Proving the ground-state spin of a seven-site cluster with 12 bonds as a hopping varies

The seven sites have one orbital each, and the 12 bonds are 1–2–3–4, 1–4, 1–5, 1–6, 1–7, 2–4, 2–5, 2–7, 3–5 and 3–6. The Hamiltonian is H = −t Σ hᵢⱼ + U Σ nᵢ↑nᵢ↓, where hᵢⱼ = Σσ (c†ᵢσ cⱼσ + h.c.) hops along a bond. Here t = 1 and U = 8, so energies are in units of t.

Let H(λ) be this Hamiltonian with the hopping on 1–4 multiplied by λ. E(S) is the finite model's lowest energy with eight electrons and total spin S. Which spin is lowest at each point of 1.2 ≤ λ ≤ 2.4?

Lower bounds are rounded down, intervals where the spin is proved are rounded inwards, and those that contain a crossing outwards. Percentages come from the printed intervals.

Values on a grid prove nothing in between, but each E is a minimum of functions linear in λ, and so is concave. It therefore lies above the chord through any two lower bounds, between their points, and below the straight line ⟨H(λ)⟩ of any one trial state, whose slope is that state's hopping energy on the scaled bonds per unit λ. The lower bounds below come from verified Cholesky factorizations (the numbers of multiplets are 490 for S = 0 and 588 for S = 1; 1.5 s in all), and the lines from the lowest state at each point, rounded upwards.

λ | E(0) ≥ | line above E(0) | E(1) ≥ | line above E(1) | other spins ≥
1.2 | 3.2386 | 3.7942 − 0.4629λ | 3.3403 | 3.8335 − 0.4109λ | 3.6787
1.6 | 2.9933 | 4.2267 − 0.7708λ | 3.0458 | 4.6598 − 1.0087λ | 3.4198
1.85 | 2.7754 | 4.5718 − 0.9709λ | 2.7778 | 4.8636 − 1.1273λ | 3.2058
1.87 | 2.7559 | 4.6005 − 0.9863λ | 2.7552 | 4.8785 − 1.1354λ | 3.1870
2 | 2.6213 | 4.7864 − 1.0825λ | 2.6044 | 4.974 − 1.1847λ | 3.0586
2.4 | 2.1385 | 5.295 − 1.3151λ | 2.1034 | 5.2617 − 1.3159λ | 2.6060

The lines above E(1) from λ = 2 and 2.4 meet at λ ≈ 2.19284, at a height of 2.3761. The nearest rival chord, under E(0), is at 2.3885 there and clears both ends too, so S = 1 on that whole interval. Between λ = 1.85 and 1.87, the chord under E(1) minus the line 4.5718 − 0.9709λ above E(0) goes from 0.002165 to −0.001017, which gives S = 0 from 1.85 up to 1.8636. Between λ = 2 and 1.87, the chord under E(0) minus the line 4.974 − 1.1847λ above E(1) goes from 0.0167 to −0.002711, which gives S = 1 from 2 down to 1.889. The points were chosen one at a time, each near the middle of a long stretch that was still open. Using every interval's chords and the lines from its two ends, they decide this much:

point added | proved | share of the range left open
1.2 and 2.4 | S = 0 on (1.2, 1.37); S = 1 on (2.32, 2.4) | 79%
2 | S = 0 on (1.2, 1.42); S = 1 on (1.96, 2.4) | 45%
1.6 | S = 0 on (1.2, 1.75); S = 1 on (1.94, 2.4) | 16%
1.85 | S = 0 on (1.2, 1.861); S = 1 on (1.877, 2.4) | 1.3%
1.87 | S = 0 on (1.2, 1.8636); S = 1 on (1.8663, 2.4) | 0.23%

The singlet and the triplet cross somewhere in 1.8636 ≤ λ ≤ 1.8663. At λ = 1.87 their lines' slopes are −0.9863 and −1.1354, so raising λ favours the triplet.